Binary alloy on the simple cubic lattice, with V₁, V₃, W₁ and W₂

The infinite simple cubic lattice consists of the integer points (x, y, z), with metric R² = x² + y² + z². Each site has an occupation n = 0 or 1, and H = Σ V nᵢnⱼ + Σ W nᵢnⱼnₖ, counting each pair once, with couplings labelled by symmetry class. A solute atom has n = 1, and a host atom n = 0. W₁ acts on every image of the right triangle (0,0,0), (1,0,0), (0,1,0) (12 per site). W₂ acts on every image of the straight row (0,0,0), (1,0,0), (2,0,0) (3 per site).

class | R² | example | pairs per site
1 | 1 | (0,0,0) to (1,0,0) | 3
3 | 3 | (0,0,0) to (1,1,1) | 4

Bound the least energy per site E₀ at each concentration θ from 0 to 1, for (V₁, V₃, W₁, W₂) = (20, 1, −4, −3), (20, −4, 3, −4), (4, −4, 2, 1), (20, −9, −5, 2), (20, −2, 4, 1), (8, 3, 1, −1), (12, 2, 3, −1), (4, 1, 1, 1) and (8, 1, 2, 1).

With spatial averages θ = ⟨n⟩, P = ⟨nᵢnⱼ⟩ and T = ⟨nᵢnⱼnₖ⟩, the energy per site is E = 3V₁P₁ + 4V₃P₃ + 12W₁T₁ + 3W₂T₂. An inequality that holds in every state of a small cluster can be averaged over all the cluster's symmetry images. That makes it a linear constraint on these moments in any configuration, periodic or not. Below, a, b, c, … are the values on a cluster's sites, in order, and brackets give the classes of their pairs. Coexisting domains of two structures attain the chord between their points (θ, E). Kanamori's method proves a chord to be E₀ by writing E minus the chord as a sum of nonnegative terms.

For (20, 1, −4, −3), E = 60P₁ + 4P₃ − 48T₁ − 9T₂. A search of periodic cells suggests these structures, with moments (θ, P₁, P₃, T₁, T₂):
I: the pure host; (0, 0, 0, 0, 0); E = 0
II: solute atoms only where x + y + z ≡ 0 mod 2 (2-site cell, rock-salt order); (1/2, 0, 0, 0, 0); E = 0
III: the pure solute; (1, 1, 1, 1, 1); E = 7

On the right triangle a (0,0,0), b (1,0,0), c (0,1,0) [ab, ac in class 1; abc in T₁], ⟨ab(1−c) + ac(1−b)⟩ = 2P₁ − 2T₁, so L₁ = P₁ − T₁ ≥ 0.
On the straight row a (0,0,0), b (1,0,0), c (2,0,0) [ab, bc in class 1; abc in T₂], ⟨ab(1−c) + bc(1−a)⟩ = 2P₁ − 2T₂, so L₂ = P₁ − T₂ ≥ 0.
Chord I–II is exact, as E = 48L₁ + 9L₂ + 3P₁ + 4P₃ ≥ 0.
On (0,0,0), (1,1,1) [in class 3], L₃ = ⟨(1−a)(1−b)⟩ = 1 − 2θ + P₃ ≥ 0.
On (0,0,0), (1,0,0) [in class 1], L₄ = ⟨(1−a)(1−b)⟩ = 1 − 2θ + P₁ ≥ 0.
Chord II–III is exact, as E − (14θ − 7) = 48L₁ + 9L₂ + 4L₃ + 3L₄ ≥ 0.

A linear program at fixed θ also bounds E₀, starting from the range that the one-site moment leaves each term alone (Fréchet's inequalities). The table gives its bound at the θ of II as larger clusters are admitted, and the gap there, relative to the 71/8 by which II beats a random arrangement with the same θ, which has E = 71/8.

θ | 1/2 | gap
each term alone (Fréchet) | −57/2 | 321%
plus L on ≤ 3 sites | 0 | 0

For (20, −4, 3, −4), E = 60P₁ − 16P₃ + 36T₁ − 12T₂. The candidates are:
I: θ = 0, E = 0
IV: solute atoms only at (0,0,0), with periods (1,1,1), (1,−1,1), (−1,1,1) (4-site cell, space group Im-3m); (1/4, 0, 1/4, 0, 0); E = −4
II: θ = 1/2, E = 0
V: host atoms only at (0,0,0), with periods (1,1,1), (1,−1,1), (−1,1,1) (4-site cell, space group Im-3m); (3/4, 1/2, 3/4, 1/4, 1/2); E = 21
III: θ = 1, E = 68

On the sites of L₃, L₅ = ⟨a(1−b)⟩ = θ − P₃ ≥ 0.
Chord I–IV is exact, as E + 16θ = 12L₂ + 16L₅ + 48P₁ + 36T₁ ≥ 0.
On a (0,0,0), b (1,0,0), c (0,1,0), d (0,0,1), e (1,1,1) [ab, ac, ad in class 1; bc, bd, be, cd, ce, de in a further class 2, with R² = 2; ae in 3], the integer N = 2a+b+c+d−e has ⟨N⟩ = 4θ and ⟨N²⟩ = 8θ + 12P₁ − 4P₃, so (N−1)(N−2) ≥ 0 gives L₆ = 1 − 2θ + 6P₁ − 2P₃ ≥ 0.
Chord IV–II is exact, as E − (16θ − 8) = 12L₂ + 8L₆ + 36T₁ ≥ 0.
On the square a (0,0,0), b (1,0,0), c (0,1,0), d (1,1,0), add these lines, whose means follow the arrows:
  −(a + b + c + d) → −4θ
  abc + abd + acd + bcd → 4T₁
Over 2⁴ states the least sum is −2, so L₇ = 1 − 2θ + 2T₁ ≥ 0.
On the tetrahedron a (0,0,0), b (1,0,0), c (1,1,0), d (0,0,1), add:
  −2(a + b) → −4θ
  2(ab + ad + bc) → 6P₁
  −2cd → −2P₃
  −(abc + abd) → −2T₁
Over 2⁴ states the least sum is −2, so L₈ = 1 − 2θ + 3P₁ − P₃ − T₁ ≥ 0.
Chord II–V is exact, as E − (84θ − 42) = 12L₂ + 26L₇ + 16L₈ ≥ 0.
On the sites of L₁, L₉ = ⟨a(1−b)(1−c)⟩ = θ − 2P₁ + T₁ ≥ 0.
Chord V–III is exact, as E − (188θ − 120) = 12L₂ + 120L₄ + 16L₅ + 36L₉ ≥ 0.
The formation energies E − 68θ are −21 (IV), −34 (II) and −30 (V). At θ = 1/2 the linear program's bound, with Fréchet's inequalities always kept, drops from 0 to −6 without L₂. No other single L matters there.

For (4, −4, 2, 1), E = 12P₁ − 16P₃ + 24T₁ + 3T₂. The candidates are:
I: θ = 0, E = 0
IV: θ = 1/4, E = −4
VI: solute atoms only where y + z ≡ 0 mod 2 (2-site cell, space group P4/mmm); (1/2, 1/6, 1/2, 0, 1/6); E = −11/2
V: θ = 3/4, E = 3/2
III: θ = 1, E = 23

Chord I–IV is exact, as E + 16θ = 16L₅ + 12P₁ + 24T₁ + 3T₂ ≥ 0.
On a (−1,0,0), b (0,0,0), c (1,0,0), d (0,1,1) [ab, bc in 1; ad, cd in 3; abc in T₂], ⟨2ac(1−d) + a(1−b)(1−c) + 2d(1−a)(1−c) + c(1−a)(1−b)⟩ = 4θ − 2P₁ − 4P₃ + 2T₂, so L₁₀ = 2θ − P₁ − 2P₃ + T₂ ≥ 0.
Chord IV–VI is exact, as E − (−6θ − 5/2) = 5L₅ + (5/2)L₆ + 3L₁₀ + 24T₁ ≥ 0.
Chord VI–V is exact, as E − (28θ − 39/2) = 5L₅ + (29/2)L₇ + 5L₈ + 3L₁₀ ≥ 0.
Chord V–III is exact, as E − (86θ − 63) = 5L₂ + 63L₄ + 24L₉ + 8L₁₀ ≥ 0.
The formation energies E − 23θ are −39/4 (IV), −17 (VI) and −63/4 (V). At θ = 1/2 the linear program's bound drops from −11/2 to −6 without L₁₀. No other single L matters there.

For (20, −9, −5, 2), E = 60P₁ − 36P₃ − 60T₁ + 6T₂. The candidates are:
I: θ = 0, E = 0
IV: θ = 1/4, E = −9
III: θ = 1, E = −30

Chord I–IV is exact, as E + 36θ = 60L₁ + 36L₅ + 6T₂ ≥ 0.
On a (0,0,0), b (1,0,0), c (0,1,0), d (1,1,0), e (0,0,1), add:
  2e − 2(a + b + c) → −4θ
  3(bd + cd) + 2(ab + ac + ae) → 12P₁
  −4de → −4P₃
  2bc − (be + ce) → 0, in class 2
  −2(abe + ace + bcd) → −6T₁
Over 2⁵ states the least sum is −2, so L₁₁ = 1 − 2θ + 6P₁ − 2P₃ − 3T₁ ≥ 0.
Chord IV–III is exact, as E − (−28θ − 2) = 54L₁ + 20L₅ + 6L₁₀ + 2L₁₁ ≥ 0.
At θ = 1/4 the linear program's bound drops from −9 to −63/4 without L₁. No other single L matters there.

For (20, −2, 4, 1), E = 60P₁ − 8P₃ + 48T₁ + 3T₂. The candidates are:
I: θ = 0, E = 0
IV: θ = 1/4, E = −2
II: θ = 1/2, E = 0
VII: host atoms only where x + y − z ≡ 0 mod 3 (3-site cell, space group P-3m1); (2/3, 1/3, 5/12, 1/6, 0); E = 74/3
V: θ = 3/4, E = 75/2
III: θ = 1, E = 103

Chord I–IV is exact, as E + 8θ = 8L₅ + 60P₁ + 48T₁ + 3T₂ ≥ 0.
Chord IV–II is exact, as E − (8θ − 4) = 4L₆ + 36P₁ + 48T₁ + 3T₂ ≥ 0.
On a (−1,0,0), b (0,0,0), c (1,0,0), d (0,1,0), e (0,0,1), f (0,1,1), add:
  −5(d + e) − 10b → −20θ
  5(bd + be) + 4(ab + bc) + 3(df + ef) → 24P₁
  −4(af + cf) → −8P₃
  2def − (bdf + bef) − 2(abd + abe + bcd + bce) → −8T₁
  2abc → 2T₂
Over 2⁶ states the least sum is −10, so L₁₂ = 5 − 10θ + 12P₁ − 4P₃ − 4T₁ + T₂ ≥ 0.
Chord II–VII is exact, as E − (148θ − 74) = 36L₄ + 28L₇ + 2L₁₂ + T₂ ≥ 0.
On a (−1,0,0), b (0,0,0), c (1,0,0), d (0,1,0), e (0,1,1), add:
  e − (b + d) → −θ
  bd + de → 2P₁
  −(ae + ce) → −2P₃
  −bde → −T₁
  abc → T₂
Over 2⁵ states the least sum is −1, so L₁₃ = 1 − θ + 2P₁ − 2P₃ − T₁ + T₂ ≥ 0.
Chord VII–V is exact, as E − (154θ − 78) = 44L₄ + 27L₇ + L₁₂ + 2L₁₃ ≥ 0.
Chord V–III is exact, as E − (262θ − 159) = L₂ + 159L₄ + 48L₉ + 4L₁₀ ≥ 0.
The formation energies E − 103θ are −111/4 (IV), −103/2 (II), −44 (VII) and −159/4 (V).

For (8, 3, 1, −1), E = 24P₁ + 12P₃ + 12T₁ − 3T₂. The candidates are:
I: θ = 0, E = 0
II: θ = 1/2, E = 0
VIII: host atoms only at (0,0,0), (1,1,0), (1,0,1), with periods (2,0,0), (0,2,0), (0,0,2) (8-site cell, space group Pm-3m); (5/8, 1/4, 1/4, 1/8, 1/4); E = 39/4
IX: host atoms only at (0,0,0), with periods (1,1,0), (1,−1,0), (0,0,2) (4-site cell, space group P4/mmm); (3/4, 1/2, 1/2, 1/3, 1/2); E = 41/2
X: host atoms only at (0,0,0), with periods (2,0,0), (0,2,0), (0,0,2) (8-site cell, space group Pm-3m); (7/8, 3/4, 3/4, 5/8, 3/4); E = 129/4
III: θ = 1, E = 45

Chord I–II is exact, as E = 3L₂ + 21P₁ + 12P₃ + 12T₁ ≥ 0.
Chord II–VIII is exact, as E − (78θ − 39) = 3L₂ + 12L₃ + 21L₄ + 6L₇ ≥ 0.
On the cube a (0,0,0), b (1,0,0), c (0,1,0), d (1,1,0), e (0,0,1), f (1,0,1), g (0,1,1), k (1,1,1), add:
  −5(a + b + c + d + e + f + g + k) → −40θ
  −3(ab + ac + ae + bd + bf + cd + cg + dk + ef + eg + fk + gk) → −36P₁
  4(ak + bg + cf + de) → 16P₃
  2(abc + abd + abe + abf + acd + ace + acg + aef + aeg + bcd + bdf + bdk + bef + bfk + cdg + cdk + ceg + cgk + dfk + dgk + efg + efk + egk + fgk) → 48T₁
Over 2⁸ states the least sum is −24, so L₁₄ = 6 − 10θ − 9P₁ + 4P₃ + 12T₁ ≥ 0.
Chord VIII–IX is exact, as E − (86θ − 44) = 3L₂ + 8L₃ + 30L₄ + L₁₄ ≥ 0.
On the sites of L₁₄, add:
  −3(a + b + c + d + e + f + g + k) → −24θ
  −2(ab + ac + ae + bd + bf + cd + cg + dk + ef + eg + fk + gk) → −24P₁
  2(ak + bg + cf + de) → 8P₃
  abc + abd + abe + abf + acd + ace + acg + aef + aeg + bcd + bdf + bdk + bef + bfk + cdg + cdk + ceg + cgk + dfk + dgk + efg + efk + egk + fgk → 24T₁
Over 2⁸ states the least sum is −18, so L₁₅ = 9 − 12θ − 12P₁ + 4P₃ + 12T₁ ≥ 0.
Chord IX–X is exact, as E − (94θ − 50) = 3L₂ + 8L₃ + 33L₄ + L₁₅ ≥ 0.
Chord X–III is exact, as E − (102θ − 57) = 3L₂ + 12L₃ + 45L₄ + 12L₉ ≥ 0.
The formation energies E − 45θ are −45/2 (II), −147/8 (VIII), −53/4 (IX) and −57/8 (X). At θ = 1/2 the linear program's bound drops from 0 to −3/2 without L₂. No other single L matters there.

For (12, 2, 3, −1), E = 36P₁ + 8P₃ + 36T₁ − 3T₂. The candidates are:
I: θ = 0, E = 0
II: θ = 1/2, E = 0
VIII: θ = 5/8, E = 59/4
V: θ = 3/4, E = 63/2
X: θ = 7/8, E = 213/4
III: θ = 1, E = 77

Chord I–II is exact, as E = 3L₂ + 33P₁ + 8P₃ + 36T₁ ≥ 0.
Chord II–VIII is exact, as E − (118θ − 59) = 3L₂ + 8L₃ + 33L₄ + 18L₇ ≥ 0.
Chord VIII–V is exact, as E − (134θ − 69) = 3L₂ + 51L₄ + 6L₇ + 2L₁₄ ≥ 0.
Chord V–X is exact, as E − (174θ − 99) = 3L₂ + 81L₄ + 12L₉ + 2L₁₅ ≥ 0.
Chord X–III is exact, as E − (190θ − 113) = 3L₂ + 8L₃ + 105L₄ + 36L₉ ≥ 0.
The formation energies E − 77θ are −77/2 (II), −267/8 (VIII), −105/4 (V) and −113/8 (X). At θ = 1/2 the linear program's bound drops from 0 to −3/2 without L₂. No other single L matters there.

For (4, 1, 1, 1), E = 12P₁ + 4P₃ + 12T₁ + 3T₂. The candidates are:
I: θ = 0, E = 0
II: θ = 1/2, E = 0
VII: θ = 2/3, E = 23/3
XI: host atoms only at (0,0,0), (2,1,0), (1,2,0), (1,0,1), (3,1,1), (0,2,1), (1,1,2), (0,1,3), with periods (2,2,2), (2,−2,2), (−2,2,2) (32-site cell, space group Ia-3d); (3/4, 1/2, 9/16, 5/16, 1/4); E = 51/4
XII: host atoms only where 3x + y + 2z ≡ 0 mod 7 (7-site cell, space group R-3); (6/7, 5/7, 3/4, 4/7, 4/7); E = 141/7
XIII: host atoms only where 4x − y − 2z ≡ 0 mod 9 (9-site cell, space group R-3); (8/9, 7/9, 7/9, 2/3, 2/3); E = 202/9
III: θ = 1, E = 31

Chord I–II is exact, as E = 12P₁ + 4P₃ + 12T₁ + 3T₂ ≥ 0.
On a (−1,0,0), b (0,0,0), c (1,0,0), d (0,−1,1), e (0,1,1), add:
  −(a + c) − 2(d + e) → −6θ
  −(ab + bc) → −2P₁
  ad + ae + cd + ce → 4P₃
  de − ac → 0, in a further class 4, with R² = 4
  2abc → 2T₂
Over 2⁵ states the least sum is −3, so L₁₆ = 3 − 6θ − 2P₁ + 4P₃ + 2T₂ ≥ 0.
Chord II–VII is exact, as E − (46θ − 23) = 14L₄ + 6L₇ + L₁₆ + T₂ ≥ 0.
On the sites of L₂, L₁₇ = ⟨b(1−a)(1−c)⟩ = θ − 2P₁ + T₂ ≥ 0.
Chord VII–XI is exact, as E − (61θ − 33) = 27L₄ + L₁₄ + 3L₁₇ ≥ 0.
Chord XI–XII is exact, as E − (69θ − 39) = 30L₄ + L₁₅ + 3L₁₇ ≥ 0.
On a cluster of 11 sites, optimized weights (not listed), checked on all 2¹¹ states, give L₁₈ = 17 − 16θ − 33P₁ + 8P₃ + 20T₁ + 5T₂ ≥ 0.
Chord XII–XIII is exact, as E − ((145/2)θ − 42) = (67/2)L₄ + 2L₉ + (1/2)L₁₇ + (1/2)L₁₈ ≥ 0.
Chord XIII–III is exact, as E − (77θ − 46) = 4L₃ + 42L₄ + 12L₉ + 3L₁₇ ≥ 0.
The formation energies E − 31θ are −31/2 (II), −13 (VII), −21/2 (XI), −45/7 (XII) and −46/9 (XIII).

For (8, 1, 2, 1), E = 24P₁ + 4P₃ + 24T₁ + 3T₂. The candidates are:
I: θ = 0, E = 0
II: θ = 1/2, E = 0
VII: θ = 2/3, E = 41/3
V: θ = 3/4, E = 45/2
XII: θ = 6/7, E = 249/7
XIII: θ = 8/9, E = 358/9
III: θ = 1, E = 55

Chord I–II is exact, as E = 24P₁ + 4P₃ + 24T₁ + 3T₂ ≥ 0.
Chord II–VII is exact, as E − (82θ − 41) = 26L₄ + 12L₇ + L₁₆ + T₂ ≥ 0.
On the centred octahedron a (0,0,−1), b (0,−1,0), c (−1,0,0), d (0,0,0), e (1,0,0), f (0,1,0), g (0,0,1), add:
  6d → 6θ
  −3(ad + bd + cd + de + df + dg) → −18P₁
  abd + acd + ade + adf + bcd + bde + bdg + cdf + cdg + def + deg + dfg → 12T₁
  adg + bdf + cde → 3T₂
Over 2⁷ states the least sum is 0, so L₁₉ = 2θ − 6P₁ + 4T₁ + T₂ ≥ 0.
Chord VII–V is exact, as E − (106θ − 57) = 51L₄ + L₁₄ + 3L₁₉ ≥ 0.
On the sites of L₁₉, add:
  10d → 10θ
  −4(ad + bd + cd + de + df + dg) → −24P₁
  abd + acd + ade + adf + bcd + bde + bdg + cdf + cdg + def + deg + dfg → 12T₁
  adg + bdf + cde → 3T₂
Over 2⁷ states the least sum is 0, so L₂₀ = 10θ − 24P₁ + 12T₁ + 3T₂ ≥ 0.
Chord V–XII is exact, as E − (122θ − 69) = 60L₄ + L₁₅ + L₂₀ ≥ 0.
Chord XII–XIII is exact, as E − ((265/2)θ − 78) = (139/2)L₄ + 14L₉ + (1/2)L₁₇ + (1/2)L₁₈ ≥ 0.
Chord XIII–III is exact, as E − (137θ − 82) = 4L₃ + 78L₄ + 24L₉ + 3L₁₇ ≥ 0.
The formation energies E − 55θ are −55/2 (II), −23 (VII), −75/4 (V), −81/7 (XII) and −82/9 (XIII).

The searches whose results were kept took 2 s.